3-state Potts model on the strained kagome lattice, with J₁, J₂, J₃, J₄ and J₄′

The infinite strained kagome lattice has sites (1,−1), (1,1) of type A and (2,0) of type B, repeated with periods (4,0) and (2,2), with metric R² = x² + 4y². Each site has one of 3 colours s, and H = Σ J δ(sᵢ, sⱼ), counting each pair once, with couplings labelled by symmetry class.

class | R² | example | pairs per site
1 | 4 | (−1,1) to (1,1), A–A | 2/3
2 | 5 | (1,1) to (2,0), A–B | 4/3
3 | 13 | (1,1) to (−2,0), A–B | 4/3
4 | 16 | (1,−1) to (1,1), A–A, no site at its midpoint | 2/3
4′ | 16 | (−3,1) to (1,1), A–A, a site at its midpoint | 2/3

Bound the ground-state energy per site, E₀, for (J₁, J₂, J₃, J₄, J₄′) = (12, −2, −4, 9, 10), (−8, 1, −8, 8, −3) and (10, −3, 2, −1, −3).

With spatial averages P = ⟨δ(sᵢ, sⱼ)⟩, the energy per site is E = (2/3)J₁P₁ + (4/3)J₂P₂ + (4/3)J₃P₃ + (2/3)J₄P₄ + (2/3)J₄′P₄′. An inequality that holds in every state of a small cluster can be averaged over all the cluster's symmetry images. That makes it a linear constraint on these moments in any configuration, periodic or not. Below, a, b, c, … are the values on a cluster's sites, in order, and brackets give the classes of their pairs. Each step adds a constraint that the last optimum violates, and minimizes E again. The steps were picked from a wider search, with the final certificate known.

For (12, −2, −4, 9, 10), E = 8P₁ − (8/3)P₂ − (16/3)P₃ + 6P₄ + (20/3)P₄′. Term by term, E ≥ −8 at the moments (P₁, P₂, P₃, P₄, P₄′) = (0, 1, 1, 0, 0).
On the triangle a (1,−1), b (−2,0), c (1,1) [ab, bc in class 3; ac in 4], weights 1, −1, 1 give ⟨Σ N²⟩ = 3 − 4P₃ + 2P₄ ≥ 1, or L₁ = 1 − 2P₃ + P₄ ≥ 0. Here N is the total weight of the sites of one colour, and 3 integers with a given sum have the least Σ N² when as equal as possible. It was −1 at the last optimum; now linear programming gives E ≥ −16/3 at (0, 1, 1/2, 0, 0).
On the triangle a (−1,1), b (1,1), c (0,2) [ab in 1; ac, bc in 2], weights 1, 1, −1 give ⟨Σ N²⟩ = 3 + 2P₁ − 4P₂ ≥ 1, or L₂ = 1 + P₁ − 2P₂ ≥ 0. It was −1; now E ≥ −4 at (0, 1/2, 1/2, 0, 0).
On a (2,0), b (−1,1), c (1,1), d (3,1) [bc, cd in 1; ac, ad in 2; ab in 3; bd in 4′], weights −1, 1, 1, 1 give ⟨Σ N²⟩ = 4 + 4P₁ − 4P₂ − 2P₃ + 2P₄′ ≥ 1+1, or L₃ = 1 + 2P₁ − 2P₂ − P₃ + P₄′ ≥ 0. It was −1/2; now E ≥ −10/3 at (0, 1/4, 1/2, 0, 0).
The certificate is E + 10/3 = 2L₁ + (4/3)L₃ + (16/3)P₁ + 4P₄ + (16/3)P₄′, in which no term is negative. From above, a search of periodic cells suggests colour 1 where 2x + y ≡ 1 mod 6; colour 2 for 2, 3; otherwise colour 3 (9-site cell). Per cell 0 of 6, 3 of 12, 6 of 12, 0 of 6 and 0 of 6 pairs are alike, which matches the optimum, so E₀ = −10/3.
Relative to the ordering energy (a uniformly random configuration’s energy minus this one’s), 38/9 + 10/3 = 68/9, the gap went 62%, 26%, 8.8%, 0, and dropping one constraint reopens it to 26% (L₁) or 8.8% (L₃). For general couplings the multipliers are (J₂ − 2J₃)/3 on L₁, −2J₂/3 on L₃, (2J₁ + 4J₂)/3 on P₁, (2J₃ + 2J₄ − J₂)/3 on P₄ and (2J₂ + 2J₄′)/3 on P₄′. Varying J₂ alone, the proof holds for −6 ≤ J₂ ≤ 0.

For (−8, 1, −8, 8, −3), E = −(16/3)P₁ + (4/3)P₂ − (32/3)P₃ + (16/3)P₄ − 2P₄′. With L₁ to L₃, E ≥ −38/3 at (1, 0, 1, 1, 1).
On (2,0), (−1,1), (1,1) [bc in 1; ac in 2; ab in 3], weights 1, −1, 1 give ⟨Σ N²⟩ = 3 − 2P₁ + 2P₂ − 2P₃ ≥ 1, or L₄ = 1 − P₁ + P₂ − P₃ ≥ 0. It was −1; now E ≥ −12 at (1, 1/2, 1/2, 0, 1).
The certificate is E + 12 = (14/3)L₁ + (4/3)L₄ + 4(1 − P₁) + (2/3)P₄ + 2(1 − P₄′). Take colour 1 where y ≡ 0, 3 mod 4; otherwise colour 2 (6-site cell). Per cell 4 of 4, 4 of 8, 4 of 8, 0 of 4 and 4 of 4 pairs are alike, which matches the optimum, so E₀ = −12.
Relative to the ordering energy, −34/9 + 12 = 74/9, the gap went 8.1%, 0, and dropping one constraint reopens it to 57% (L₁) or 8.1% (L₄). The simpler choice of colour 1 everywhere has moments (1, 1, 1, 1, 1), so the certificate's nonzero term is P₄ = 1, and it lies (2/3)·1 = 2/3 above the lower bound.

For (10, −3, 2, −1, −3), E = (20/3)P₁ − 4P₂ + (8/3)P₃ − (2/3)P₄ − 2P₄′. With L₁ to L₄, E ≥ −14/3 at (0, 1/2, 0, 1, 1).
On (2,0), (−1,1), (3,1) [ac in 2; ab in 3; bc in 4′], weights 1, 1, −1 give ⟨Σ N²⟩ = 3 − 2P₂ + 2P₃ − 2P₄′ ≥ 1, or L₅ = 1 − P₂ + P₃ − P₄′ ≥ 0. It was −1/2; now E ≥ −11/3 at (0, 1/2, 0, 1, 1/2).
The certificate is E + 11/3 = L₂ + 2L₅ + (17/3)P₁ + (2/3)P₃ + (2/3)(1 − P₄). Take colour 1 where x ≡ 0, 1, 2 mod 8; colour 2 for 4, 5, 6; otherwise colour 3 (12-site cell). Per cell 0 of 8, 8 of 16, 0 of 16, 8 of 8 and 4 of 8 pairs are alike, which matches the optimum, so E₀ = −11/3.
Relative to the ordering energy, 8/9 + 11/3 = 41/9, the gap went 22%, 0, and dropping one constraint reopens it to 7.3% (L₂) or 22% (L₅). As P₄′ = 1/2 + (1/2)L₂ − L₅ − (1/2)P₁ + P₃, any configuration within ε of E₀ has 1/2 − (1/2)ε ≤ P₄′ ≤ 1/2 + (3/2)ε.

The searches whose results were kept took under 0.01 s, with candidate clusters and inequalities already listed.